Bound states of a network with eight attractive vertices and four leads

The wires are AB, CM, IJ of length 1; AC, AD, DE, EF, FG, GH, GI, IK, JL, LM of length 2. Half-infinite leads start at B, I (two of them) and L. A continuous ψ has the energy ∫ψ′² + Σαψ(vertex)², with α = −2 at C, F, G, H, K and M; α = −1 at E and L; α = 1 at A, B, D, I and J. Count the levels λ = −κ² below the continuum, and bound them.

Bounds on λ and κ are rounded outwards (lower ones down, upper ones up), and for the supersolution κ coth κℓ is rounded down and κ/sinh κℓ up. Percentages and factors come from the printed bounds, and are rounded up.

For given vertex values, named after the vertices, the least energy is approached with ψ linear on the wires and nearly constant on the leads:

3A² + 2B² − C²/2 + 2D² − F² − G²/2 − 3H²/2 + 3I² + 5J²/2 − 3K²/2 − M²/2 − 2AB − AC − AD − 2CM − DE − EF − FG − GH − GI − 2IJ − IK − JL − LM
= 2(B − A/2)² − (3/2)(H + G/3)² − (3/2)(K + I/3)² + (5/2)(A − C/5 − D/5)² − (3/5)(C + D/6 + 5M/3)² + (23/12)(D − 6E/23 + 2M/23)² − (3/23)(E + 23F/6 − M/3)² + (11/12)(F − 6G/11 − 2M/11)² − (20/33)(G + 33I/40 + 3M/20)² + (859/240)(I − 240J/859 + 18M/859)² + (3815/1718)(J − 859L/3815 + 36M/3815)² − (859/7630)(L + 3779M/859)² + (2858/859)M².

With six negative squares, there are exactly six negative levels.

Cutting every wire at its midpoint lowers all levels, and forcing ψ = 0 at a vertex's neighbours raises the lowest. Either way, each attractive vertex is left at the centre of a star, whose κ solves one equation.

vertex | cut star | pinned star
C, M | κ[tanh(κ/2) + tanh(κ)] = 2, κ ≤ 1.362 | κ[coth(κ) + coth(2κ)] = 2, κ ≥ 0.742
E | κ[2 tanh(κ)] = 1, κ ≤ 0.772 | unbound: Σ1/ℓ = 1 ≥ 1
F | κ[2 tanh(κ)] = 2, κ ≤ 1.2 | κ[2 coth(2κ)] = 2, κ ≥ 0.957
G | κ[3 tanh(κ)] = 2, κ ≤ 0.92 | κ[3 coth(2κ)] = 2, κ ≥ 0.517
H, K | κ[tanh(κ)] = 2, κ ≤ 2.066 | κ[coth(2κ)] = 2, κ ≥ 1.99
L | κ[1 + 2 tanh(κ)] = 1, κ ≤ 0.514 | unbound: Σ1/ℓ = 1 ≥ 1

So −4.27 ≤ λ₁ ≤ −3.96.

For given vertex values, the least energy plus κ²∫ψ² is a quadratic form. Its matrix Q has the diagonal α + κ×(leads) + Σκ coth κℓ and the off-diagonals −κ/sinh κℓ. At κ = 2.01, (κ coth κℓ, κ/sinh κℓ) is (2.083, 0.549) for ℓ = 1; (2.011, 0.073) for ℓ = 2. Rounded down and applied to (1, 1, 1, 1, 1, 1, 1, 20, 1, 1, 7, 1, 1), Q gives

A: 7.105×1 − 0.549×1 − 0.073×(1 + 1) = 6.41
B: 5.093×1 − 0.549×1 = 4.544
C: 2.094×1 − 0.073×1 − 0.549×1 = 1.472
D: 5.022×1 − 0.073×(1 + 1) = 4.876
E: 3.022×1 − 0.073×(1 + 1) = 2.876
F: 2.022×1 − 0.073×(1 + 1) = 1.876
G: 4.033×1 − 0.073×(1 + 20 + 1) = 2.427
H: 0.011×20 − 0.073×1 = 0.147
I: 11.125×1 − 0.073×(1 + 7) − 0.549×1 = 9.992
J: 5.094×1 − 0.549×1 − 0.073×1 = 4.472
K: 0.011×7 − 0.073×1 = 0.004
L: 5.032×1 − 0.073×(1 + 1) = 4.886
M: 2.094×1 − 0.549×1 − 0.073×1 = 1.472

Such a positive vector with no negative row (a supersolution) makes Q positive semidefinite, so λ₁ ≥ −4.0401. In general Q has one negative pivot for each level below −κ². Take the pivots from A to M.

At κ = 2.001 they are 7.08, 5.03, 2.08, 5.00, 3.00, 2.00, 4.00, 0.0010, 11.1, 5.05, 0.0019, 5.00, 1.93, and at 2 the negative one is I's −17854, so −4.0041 ≤ λ₁ ≤ −4.0000.
At κ = 2 they are 7.08, 5.03, 2.08, 5.00, 3.00, 2.00, 4.00, 1.0×10⁻¹⁰, −17854, 5.08, 0.0013, 5.00, 1.93, and at 1.999 the negative ones are H's −0.0010 and K's −0.00014, so −4.0000 ≤ λ₂ ≤ −3.9960.
At κ = 1.277 they are 5.08, 3.65, 0.777, 3.58, 1.57, 0.560, 1.81, −0.730, 7.61, 3.71, −0.713, 2.85, 0.0031, and at 1.276 the negative ones are H's −0.73, K's −0.71 and M's −0.00090, so −1.6308 ≤ λ₃ ≤ −1.6281.
At κ = 1.027 they are 4.45, 3.20, 0.374, 3.10, 1.10, 0.057, −0.064, 0.185, 0.801, 2.50, −1.06, 2.12, −1.56, and at 1.026 the negative ones are G's −0.12, H's −0.32, K's −0.95 and M's −1.6, so −1.0548 ≤ λ₄ ≤ −1.0526.
At κ = 0.413 they are 3.27, 2.18, −0.404, 2.16, 0.125, −2.38, −0.089, 0.847, 0.423, 0.432, −4.31, 0.430, 0.988, and at 0.412 the negative ones are C's −0.41, F's −2.4, G's −0.091, J's −0.71 and M's −3.7, so −0.17057 ≤ λ₅ ≤ −0.16974.
At κ = 0.214 they are 3.08, 1.91, −0.544, 1.99, −0.058, 3.11, −0.485, −0.985, 4.23, 2.31, −1.53, 0.173, 0.0012, and at 0.213 the negative ones are C's −0.54, E's −0.059, G's −0.49, H's −0.99, K's −1.5 and M's −0.014, so −0.04580 ≤ λ₆ ≤ −0.04536.

Against those upper bounds, κ² of the deepest cut stars overstates the binding energies by at most 6.8%, 6.9%, 14%, 77%, a factor of 8.5 and a factor of 19, and the supersolution, with κ set just above the numerical ground state's, overstates the first by at most 1.1%.